Bounds on the charge gap of a C₁₃H₁₃ non-Kekulé triradical with one hexagon in the Pariser–Parr–Pople model

The molecule is C₁₃H₁₃, with the SMILES [CH2]c1cc([CH2])c(C=C)c([CH2])c1C=C. Its 13 carbons, numbered in that order, have one π orbital each, and the 13 bonds are 1–2–3–4–5, 6–7–8, 9–10, 11–12–13, 2–11, 4–6, 6–9 and 9–11. The Hamiltonian is H = −t Σ hᵢⱼ + U Σ nᵢ↑nᵢ↓ + Σ Vᵢⱼ(nᵢ − 1)(nⱼ − 1), where hᵢⱼ = Σσ (c†ᵢσ cⱼσ + h.c.) hops along a bond. Here t = 2.4 eV and U = 8 eV. The geometry is idealized as flat, with bonds of 1.4 Å, regular rings, radial bonds from the rings and 120° angles in the chains; 9–6–7–8 and 9–11–12–13 are trans. The last sum has each pair of atoms once. At r Å apart, Vᵢⱼ is the screened form U/(2√(1 + 0.6117r²)) rounded to 0.01 eV, which at the shortest distances gives 2.70 eV at 1.40 Å, 1.87 eV at 2.42 Å and 1.66 eV at 2.80 Å.

E(N) is the lowest energy of this finite lattice model with N π electrons and any spin. We bound Δ = E(14) + E(12) − 2E(13), the model's ionization energy less its electron affinity.

Bounds are rounded outwards (lower ones down, upper ones up). Differences and percentages come from the printed numbers.

The Hückel levels are ±5.746, ±4.157, ±3.614, ±2.400 (twice) and 0 (three times) eV, so 13 free electrons leave an open shell, with three in the three orbitals at 0 eV. The graph is bipartite, so particle–hole symmetry gives E(14) = E(12) + 8 eV.

energy | N = 12 | N = 13 | N = 14 | second difference
free electrons | −36.634 | −36.634 | −36.634 | 0.000
best determinant found (upper bounds) | −23.403 | −21.663 | −15.403 | 4.520
matrix-product state (upper bounds) | −25.472 | −23.447 | −17.471 | 3.951

To prove Δ > 0, lower bounds on E(12) and E(14) must add up to more than 2×(−23.447) = −46.894 eV. For each N we minimize ⟨H⟩ over moments for which ⟨A†B⟩ is a positive semidefinite matrix and ⟨A†(Σnᵢ − N)⟩ = 0, averaging over the symmetry (1↔5, 2↔4, 6↔11, 7↔12, 8↔13), and verify the dual solution in interval arithmetic. For N = 13 every multiplet has a member with total Sᶻ = ½, so that is fixed too. Rung 0 draws A and B from 1, cᵢσ, nᵢ, nᵢ↑nᵢ↓, cᵢ↑cᵢ↓ and the spins Sᵢ, and each later rung adds a family, all together with adjoints, spin-rotated images and i ↔ j.

rung | added | most moments | seconds | E(12) ≥ | E(13) ≥ | E(14) ≥ | Δ ≥ | Δ ≤
0 | – | 355 | 0.6 | −37.230 | −36.635 | −29.230 | −19.566 | 30.327
1 | nᵢ↓cᵢ↑ on the 13 atoms | 479 | 0.8 | −29.315 | −26.681 | −21.315 | −3.736 | 10.419
2 | c†ᵢσ cⱼσ′ and cᵢσ cⱼσ′ on the 13 bonds | 1167 | 5.8 | −28.119 | −25.548 | −20.119 | −1.344 | 8.153
3 | Sᶻᵢcⱼ↑ + S⁻ᵢcⱼ↓ on the 13 bonds | 1581 | 11 | −26.995 | −24.327 | −18.995 | 0.904 | 5.711
4 | nᵢcⱼ↑ on the 13 bonds | 2243 | 28 | −26.881 | −24.223 | −18.881 | 1.132 | 5.503
5 | c†ⱼ↓cᵢ↑cᵢ↓ on the 13 bonds | 3145 | 66 | −26.755 | −24.170 | −18.755 | 1.384 | 5.397

Rung 3 is the first to prove Δ > 0. By the last, 13 electrons are favoured over both 12 and 14 for every chemical potential between −23.447 + 26.755 = 3.308 and −18.755 + 23.447 = 4.692 eV. The last brackets on the three energies are 1.283, 0.723 and 1.284 eV wide, which makes that on Δ 4.013 eV wide, or 102% of the trial states' |Δ|.

Rung 4 gives these bounds when it is told less about the sector.

rung 4 with | E(12) ≥ | E(13) ≥ | E(14) ≥ | Δ ≥ | Δ ≤
no condition on Sᶻ | −26.881 | −24.260 | −18.881 | 1.132 | 5.577
only ⟨Σnᵢ⟩ = N | −26.882 | −24.260 | −18.882 | 1.130 | 5.577

These are some of the last rung's uncertified moments, with the symmetry-averaged trial states' in brackets.

moment | N = 12 | N = 13 | N = 14
⟨n₁⟩ | 0.910 (0.900) | 1.000 (1.000) | 1.090 (1.099)
⟨n₂⟩ | 0.946 (0.962) | 1.000 (1.000) | 1.054 (1.038)
⟨n₃⟩ | 0.905 (0.922) | 1.000 (1.000) | 1.095 (1.080)
⟨n₆⟩ | 0.903 (0.870) | 1.000 (1.000) | 1.097 (1.129)
⟨n₇⟩ | 0.954 (0.965) | 1.000 (1.000) | 1.046 (1.034)
⟨n₈⟩ | 0.907 (0.896) | 1.000 (1.000) | 1.093 (1.103)
⟨n₉⟩ | 0.948 (0.967) | 1.000 (1.000) | 1.052 (1.033)
Σ⟨nᵢ↑nᵢ↓⟩ | 1.438 (1.585) | 1.776 (1.866) | 2.438 (2.585)

For the plain Hubbard model on the same graph, in units of t, rung 4 gives:

model | E(12) | E(13) | E(14) | Δ ≥ | trial Δ | Δ ≤
Hubbard, U = 1t | [−13.077, −12.861] | [−12.658, −12.541] | [−12.077, −11.862] | −0.072 | 0.359 | 0.593
Hubbard, U = 2t | [−11.375, −10.958] | [−10.544, −10.305] | [−9.375, −8.957] | −0.140 | 0.695 | 1.173
Hubbard, U = 4t | [−9.049, −8.331] | [−7.550, −7.133] | [−5.049, −4.331] | 0.168 | 1.604 | 2.438